Ising model on the square-octagon lattice, with J₁, J₂, W₁, W₂ and h

The infinite square-octagon lattice consists of the integer points (x, y) with exactly one coordinate divisible by 3, with metric R² = x² + y². Each site has a spin σ = ±1, and H = Σ J σᵢσⱼ + Σ W σᵢσⱼσₖ − Σ h σᵢ, counting each pair once, with couplings labelled by symmetry class. W₁ acts on every image of the triangle (1,0), (2,0), (0,1) (2 per site). W₂ acts on every image of the right triangle (−1,0), (1,0), (0,1) (1 per site).

class | R² | example | pairs per site
1 | 1 | (1,0) to (2,0) | 1/2
2 | 2 | (1,0) to (0,1) | 1

Bound the ground-state energy per site, E₀, for (J₁, J₂, W₁, W₂, h) = (5, 2, −1, −1, 1), (12, 2, −3, 3, 10) and (3, 1, 1, −1, 5).

With spatial averages M = ⟨σ⟩, C = ⟨σᵢσⱼ⟩ and T = ⟨σᵢσⱼσₖ⟩, the energy per site is E = (1/2)J₁C₁ + J₂C₂ + 2W₁T₁ + W₂T₂ − hM. An inequality that holds in every state of a small cluster can be averaged over all the cluster's symmetry images. That makes it a linear constraint on these moments in any configuration, periodic or not. Below, a, b, c, … are the values on a cluster's sites, in order, and brackets give the classes of their pairs. Each step adds a constraint that the last optimum violates, and minimizes E again. The steps were picked from a wider search, with the final certificate known.

For (5, 2, −1, −1, 1), E = −M + (5/2)C₁ + 2C₂ − 2T₁ − T₂. Term by term, E ≥ −17/2 at the moments (M, C₁, C₂, T₁, T₂) = (1, −1, −1, 1, 1).
On the pair a (1,0), b (0,1) [in class 2], L₁ = ⟨(1−a)(1−b)⟩ = 1 − 2M + C₂ ≥ 0. It was −2 at the last optimum; now linear programming gives E ≥ −15/2 at (0, −1, −1, 1, 1).
On the right triangle a (−1,0), b (1,0), c (0,1), add these lines, whose means follow the arrows:
  −(a + b) → −2M
  ac + bc → 2C₂
  −2abc → −2T₂
Over 2³ states the least sum is −2, so L₂ = 1 − M + C₂ − T₂ ≥ 0. It was −1; now E ≥ −13/2 at (0, −1, −1, 1, 0).
On (1,0), (2,0), (0,1) [ab in class 1; abc in T₁], ⟨(1−a)(1−b)(1−c) + (1+a)(1+b)(1−c)⟩ = 2 − 2M + 2C₁ − 2T₁, so L₃ = 1 − M + C₁ − T₁ ≥ 0. It was −1, but (−1, −1, −1, 1, 1) still reaches −13/2.
On the sites of L₁, L₄ = ⟨(1+a)(1+b)⟩ = 1 + 2M + C₂ ≥ 0. It was −2; now E ≥ −9/2 at (0, −1, −1, 0, 0).
The certificate is E + 9/2 = L₂ + 2L₃ + L₄ + (1/2)(1 + C₁), in which no term is negative. From above, a search of periodic cells suggests σ = −1 only where 3x + y ≡ 0, 1, 5 mod 6 (8-site cell). Per cell 4 of 4 and 8 of 8 pairs are antiparallel, which matches the optimum, so E₀ = −9/2.
Relative to the ordering energy (a uniformly random configuration’s energy minus this one’s), 9/2, the gap went 89%, 67%, 44%, 44%, 0, and dropping one constraint reopens it to 22% (L₂), 44% (L₃) or 44% (L₄). For general couplings the multipliers are −W₂ on L₂, −2W₁ on L₃, (−2W₁ − W₂ − h)/2 on L₄, (J₁ + 4W₁)/2 on (1 + C₁) and (2J₂ + 2W₁ + 3W₂ + h)/2 on (1 + C₂). Varying h alone, the proof holds for 1 ≤ h ≤ 3.

For (12, 2, −3, 3, 10), E = −10M + 6C₁ + 2C₂ − 6T₁ + 3T₂. With L₁ to L₄, E ≥ −11 at (1, −1, 1, −1, −1).
On (1,0), (2,0) [in class 1], L₅ = ⟨(1−a)(1−b)⟩ = 1 − 2M + C₁ ≥ 0. It was −2, but (1, 1, 1, 1, −1) still reaches −11.
On the sites of L₂, add:
  −(a + b) → −2M
  −(ac + bc) → −2C₂
  2abc → 2T₂
Over 2³ states the least sum is −2, so L₆ = 1 − M − C₂ + T₂ ≥ 0. It was −2, but (1/3, −1/3, −1/3, 1/3, −1) still reaches −11.
On a (0,−1), b (1,0), c (2,0), d (0,1), add:
  −(a + d) − 2(b + c) → −6M
  2bc → 2C₁
  ab + bd → 2C₂
  −2(abc + bcd) → −4T₁
  2abd → 2T₂
Over 2⁴ states the least sum is −4, so L₇ = 2 − 3M + C₁ + C₂ − 2T₁ + T₂ ≥ 0. It was −4/3; now E ≥ −9 at (0, −1, 0, 0, −1).
On the square a (0,−1), b (−1,0), c (1,0), d (0,1), add:
  ab + ac + bd + cd → 4C₂
  2(abc + abd + acd + bcd) → 8T₂
Over 2⁴ states the least sum is −4, so L₈ = 1 + C₂ + 2T₂ ≥ 0. It was −1; now E ≥ −41/5 at (1/5, −3/5, 1/5, 1/5, −3/5).
The certificate is E + 41/5 = (17/5)L₃ + (13/10)L₅ + (1/10)L₆ + (13/10)L₇ + (4/5)L₈. Take σ = −1 only at (1,−3), (0,−1), (−1,0), (1,0), (5,0), (0,1), (3,1), (0,5), with periods (6,−3), (3,6) (20-site cell). Per cell 8 of 10 and 8 of 20 pairs are antiparallel, which matches the optimum, so E₀ = −41/5.
Relative to the ordering energy, 41/5, the gap went 34%, 34%, 34%, 9.8%, 0, and dropping one constraint reopens it to 22% (L₃), 16% (L₅), 1.6% (L₆), 16% (L₇) or 9.8% (L₈). The simpler choice of σ = −1 only where 3x + y ≡ 0, 1, 5 mod 6 (8-site cell) has moments (0, −1, −1, 0, 0), so the certificate's nonzero term is L₆ = 2, and it lies (1/10)·2 = 1/5 above the lower bound.

For (3, 1, 1, −1, 5), E = −5M + (3/2)C₁ + C₂ + 2T₁ − T₂. With L₁ to L₈, E ≥ −11/2 at (1, 1, 1, −1, 1).
On the sites of L₃, ⟨(1−a)(1+b)(1−c) + (1+a)(1−b)(1−c)⟩ = 2 − 2M − 2C₁ + 2T₁, so L₉ = 1 − M − C₁ + T₁ ≥ 0. It was −2; now E ≥ −29/6 at (1/3, −1/3, −1/3, −1, 1/3).
On a (1,0), b (2,0), c (0,1), d (3,1), e (0,2), f (1,3), add:
  −(a + c + d + f) − 2(b + e) → −8M
  −2(ab + ce) → −4C₁
  bd + ef − 2ac → 0, in class 2
  ad + cf − (ae + bc) → 0, in a further class 4, with R² = 5
  4be − 4df → 0, in a further class 5, with R² = 8
  5(abc + ace) + 3(abd + cef) → 16T₁
Over 2⁶ states the least sum is −12, so L₁₀ = 3 − 2M − C₁ + 4T₁ ≥ 0. It was −4/3; now E ≥ −9/2 at (0, −1, −1, −1, 0).
On the sites of L₃, ⟨(1−a)(1−b)(1+c) + (1+a)(1+b)(1+c)⟩ = 2 + 2M + 2C₁ + 2T₁, so L₁₁ = 1 + M + C₁ + T₁ ≥ 0. It was −1; now E ≥ −17/4 at (1/4, −1/2, −1/2, −3/4, 1/4).
The certificate is E + 17/4 = L₂ + (27/16)L₅ + (7/16)L₁₀ + (1/4)L₁₁. Take σ = −1 only at (0,−1), (3,−1), (0,1), (3,1), (−1,3), (1,3), with periods (6,0), (0,6) (16-site cell). Per cell 6 of 8 and 12 of 16 pairs are antiparallel, which matches the optimum, so E₀ = −17/4.
Relative to the ordering energy, 17/4, the gap went 29%, 14%, 5.9%, 0, and dropping one constraint reopens it to 18% (L₂), 53% (L₅), 14% (L₁₀) or 5.9% (L₁₁). For general couplings the multipliers are J₂ + W₂ on L₁, −W₂ on L₂, (3J₁ − 10J₂ − 2W₁ − 5W₂ + 5h)/16 on L₅, (6W₁ + h − J₁ − 2J₂ − W₂)/16 on L₁₀ and (J₁ + 2J₂ + 2W₁ + W₂ − h)/4 on L₁₁. Varying h alone, the proof holds for −2/5 ≤ h ≤ 6. Above 6 the structure is beaten by σ = −1 only where 3x + y ≡ 0 mod 6 (8-site cell), with moments (1/2, 0, 0, −1/2, 1/2).

The searches whose results were kept took 0.1 s, with candidate clusters and inequalities already listed.